Where the heavier nuclei go in LiHeH₂⁶⁺ as a piece of the body-centred cubic lattice

Sites 1–4 are fixed at (0,0,1), (1,1,0), (1,1,2) and (2,2,1), in units of 1.1/√3. Arrangement I has Li on 1 and He on 2; II has Li on 1 and He on 4; III has Li on 2 and He on 1; IV has Li on 2 and He on 3. The other sites hold protons. An electron in ℝ³ has H = −½Δ − Σ Zᵢ/rᵢ in atomic units, Zᵢ being the 4 charges and rᵢ its distances to them. How do I, II, III and IV rank by the ground energy E, and by E + U with the nuclear repulsion U?

Bounds are rounded outwards (lower ones down, upper ones up). Differences and the percentage come from the printed bounds.

First, each one's point group, its repulsion, and the upper bound from an atomic orbital exp(−Zᵢrᵢ) on the best site:
I (Cs): U = 12/1.1 + 2/√(4.84/3) + 3/√(9.68/3) is in [14.1537, 14.1538]. Site 1 feels the potential 3/1.1 + 1/1.80 ≈ 3.28, and gives E ≤ −7.76.
II (C₂v): U = 10/1.1 + 1/√(4.84/3) + 6/√(9.68/3) is in [13.2184, 13.2185]. Site 1 feels the potential 2/1.1 + 2/1.80 ≈ 2.93, and gives E ≤ −7.42.
III (Cs): U = 12/1.1 + 3/√(4.84/3) + 2/√(9.68/3) is in [14.3843, 14.3844]. Site 2 feels the potential 3/1.1 + 1/1.27 ≈ 3.51, and gives E ≤ −7.99.
IV (C₂v): U = 10/1.1 + 6/√(4.84/3) + 1/√(9.68/3) is in [14.3713, 14.3714]. Site 2 feels the potential 2/1.1 + 2/1.27 ≈ 3.39, and gives E ≤ −7.87.

By Lieb's monotonicity theorem, E can't fall if none of the 6 distances shrinks. No matching of equal nuclei does that for any two of I, II, III and IV.

Write E = −k²/2. Relative to −½Δ + k²/2, each k/rᵢ has the eigenvalue 1/n on the nth shell of Sturmians (hydrogen orbitals with exponent k) about its site. Raising these to 1/(N+1) past shell N can only strengthen the attraction, and dropping them only weaken it, so finite matrices enclose E (Birman–Schwinger). The table has these enclosures, and how many of the 6 pairs they order.
N | I | II | III | IV | by E | by E+U | time
2 | [−9.56, −6.08] | [−9.48, −5.60] | [−9.57, −6.16] | [−9.53, −6.08] | 0 | 0 | 0.1 s
4 | [−8.29, −7.56] | [−7.96, −6.99] | [−8.41, −7.81] | [−8.32, −7.70] | 0 | 0 | 0.1 s
6 | [−8.10, −7.83] | [−7.71, −7.34] | [−8.26, −8.03] | [−8.15, −7.91] | 3 | 3 | 0.2 s
8 | [−8.05, −7.91] | [−7.63, −7.45] | [−8.21, −8.10] | [−8.10, −7.98] | 4 | 4 | 0.3 s
12 | [−8.014, −7.967] | [−7.585, −7.520] | [−8.183, −8.142] | [−8.072, −8.030] | 6 | 6 | 4.2 s

With the best bounds above, the differences in E are IV − III in [0.070, 0.153], I − IV in [0.016, 0.105] and II − I in [0.38, 0.50]. So III < IV < I < II. The widest enclosure is 12% of the least difference between III and II, 0.557. The differences in E + U are I − II in [0.44, 0.56], III − I in [0.014, 0.103] and IV − III in [0.056, 0.141]. So II < I < III < IV. III beats IV although its nuclei repel more.